Rydberg blockade on a 30-site patch of the Lieb lattice, at detuning Δ = 4

30 atoms sit on a square grid of spacing 1 (dots are empty):
  .  .  .  1  .  .  .  .
  .  .  .  2  .  .  .  .
  .  .  .  3  4  5  .  .
  .  6  .  7  .  8  .  .
  9 10 11 12 13 14 15  .
  . 16  . 17  . 18  .  .
  . 19 20 21 22 23 24 25
  .  .  . 26  . 27  .  .
  .  .  . 28 29 30  .  .
A radius of 1.6 blockades 59 pairs. No such pair may be doubly excited. In units of half the Rabi frequency, H = −Σ σˣᵢ − Δk on the allowed configurations, where k counts excited atoms and Δ = 4. Bound the lowest energy E₀.

Bounds, including those on Hψ/ψ, ⟨k⟩ and the cliques' levels, are rounded outwards (lower ones down, upper ones up). Widths come from the printed bounds.

Keeping the blockade only inside the cliques {1}, {2,3,4}, {5,8}, {6,9,10}, {7,12,13}, {11}, {14,15,18}, {16,19,20}, {17,21,22}, {23,24,27}, {25}, {26,28,29}, {30} enlarges the space, which can only lower the energy. Each clique is then a superatom whose drive grows as √size, with lowest level −(4 + √(16 + 4×3))/2 > −4.646, −(4 + √(16 + 4×2))/2 > −4.45 and −(4 + √(16 + 4×1))/2 > −4.237, so E₀ ≥ −8×4.646 − 4.45 − 4×4.237 = −58.566.

Off-diagonal elements are ≤ 0, so E₀ ≥ min Hψ/ψ for any ψ > 0 (Barta). The N(k) configurations with k excitations leave at most F(k) atoms free to be excited. Take ψ = 1.9ᵏ. Then Hψ/ψ (last column) is lowest for an excited set that leaves the most free:
k | N | F | −k/1.9 − 4k − 1.9F ≥
0 | 1 | 30 | −57
1 | 30 | 28 | −57.73
2 | 376 | 26 | −58.46
3 | 2588 | 23 | −57.28
4 | 10,825 | 21 | −58.01
5 | 28,792 | 18 | −56.84
6 | 49,582 | 16 | −57.56
7 | 55,270 | 13 | −56.39
8 | 39,199 | 11 | −57.12
9 | 17,038 | 8 | −55.94
10 | 4260 | 6 | −56.67
11 | 560 | 4 | −57.39
12 | 36 | 1 | −56.22
13 | 1 | 0 | −58.85
So this ψ gives E₀ ≥ −58.85. From above, ψ = 10.8ᵏ weights the rows by N×116.64ᵏ, mostly k = 11 (3.0%), k = 12 (22.8%) and k = 13 (73.9%). The unrounded weights give ⟨k⟩ ≥ 12.7047, so E₀ ≤ −(4 + 2/10.8)⟨k⟩ ≤ −53.17.

Now let ψ be any function of k. Barta gives E₀ ≥ −56.99 if every ratio r(k) = ψ(k+1)/ψ(k) has F(k)r(k) ≤ 56.99 − 4k − k/r(k−1). Rounding each down:
  r(0) = 56.99/30 → 1.8996
  r(1) = (56.99 − 4 − 1/1.8996)/28 → 1.8736
  r(2) = (56.99 − 8 − 2/1.8736)/26 → 1.8431
  r(3) = (56.99 − 12 − 3/1.8431)/23 → 1.8853
  r(4) = (56.99 − 16 − 4/1.8853)/21 → 1.8508
  r(5) = (56.99 − 20 − 5/1.8508)/18 → 1.9049
  r(6) = (56.99 − 24 − 6/1.9049)/16 → 1.865
  r(7) = (56.99 − 28 − 7/1.865)/13 → 1.9412
  r(8) = (56.99 − 32 − 8/1.9412)/11 → 1.8971
  r(9) = (56.99 − 36 − 9/1.8971)/8 → 2.0307
  r(10) = (56.99 − 40 − 10/2.0307)/6 → 2.0109
  r(11) = (56.99 − 44 − 11/2.0109)/4 → 1.8799
  r(12) = (56.99 − 48 − 12/1.8799)/1 → 2.6066
and finally 56.99 − 52 − 13/2.6066 ≈ 0.0027 ≥ 0. This is a tridiagonal eigenproblem with squared off-diagonals (k+1)F(k) = 30, 56, 78, 92, 105, 108, 112, 104, 99, 80, 66, 48, 13. Rayleigh's upper bound replaces F(k) by its mean (k+1)N(k+1)/N(k), giving 30, 2²×376/30 ≈ 50.1, 3²×2588/376 ≈ 61.9, 4²×10825/2588 ≈ 66.9, 5²×28792/10825 ≈ 66.5, 6²×49582/28792 ≈ 62.0, 7²×55270/49582 ≈ 54.6, 8²×39199/55270 ≈ 45.4, 9²×17038/39199 ≈ 35.2, 10²×4260/17038 ≈ 25.0, 11²×560/4260 ≈ 15.9, 12²×36/560 ≈ 9.26, 13²×1/36 ≈ 4.69.

Barta's and Rayleigh's bounds, each optimized separately, with parameters counted after symmetry and widths relative to the 3.0767 that driving provably gains below −52:
  ψ(k), from the two tridiagonal eigenvalues (13 parameters): [−56.9894, −53.1766], 124%
  a factor per excited atom (30 parameters, 4 s): [−55.6595, −55.0765], 19%
  × a function of k (42 parameters, 5 s): [−55.2451, −55.0765], 5.5%
  × a factor per free atom (65 parameters, 42 s): [−55.0792, −55.0767], 0.081%
  eigenvector (all 208,558 configurations, 2 s): [−55.0768, −55.0767]

Eigenvectors also give E₀ ≥ −52.0105 at Δ = 3.75 and −58.1621 at 4.25. By concavity in Δ, the ground state's ⟨k⟩ lies between 4(55.0767 − 52.0105) = 12.2648 and 4(58.1621 − 55.0767) = 12.3416. So a measurement finds the one maximum independent set with probability ≥ ⟨k⟩ − 12 ≥ 0.2648 (numerically 0.49).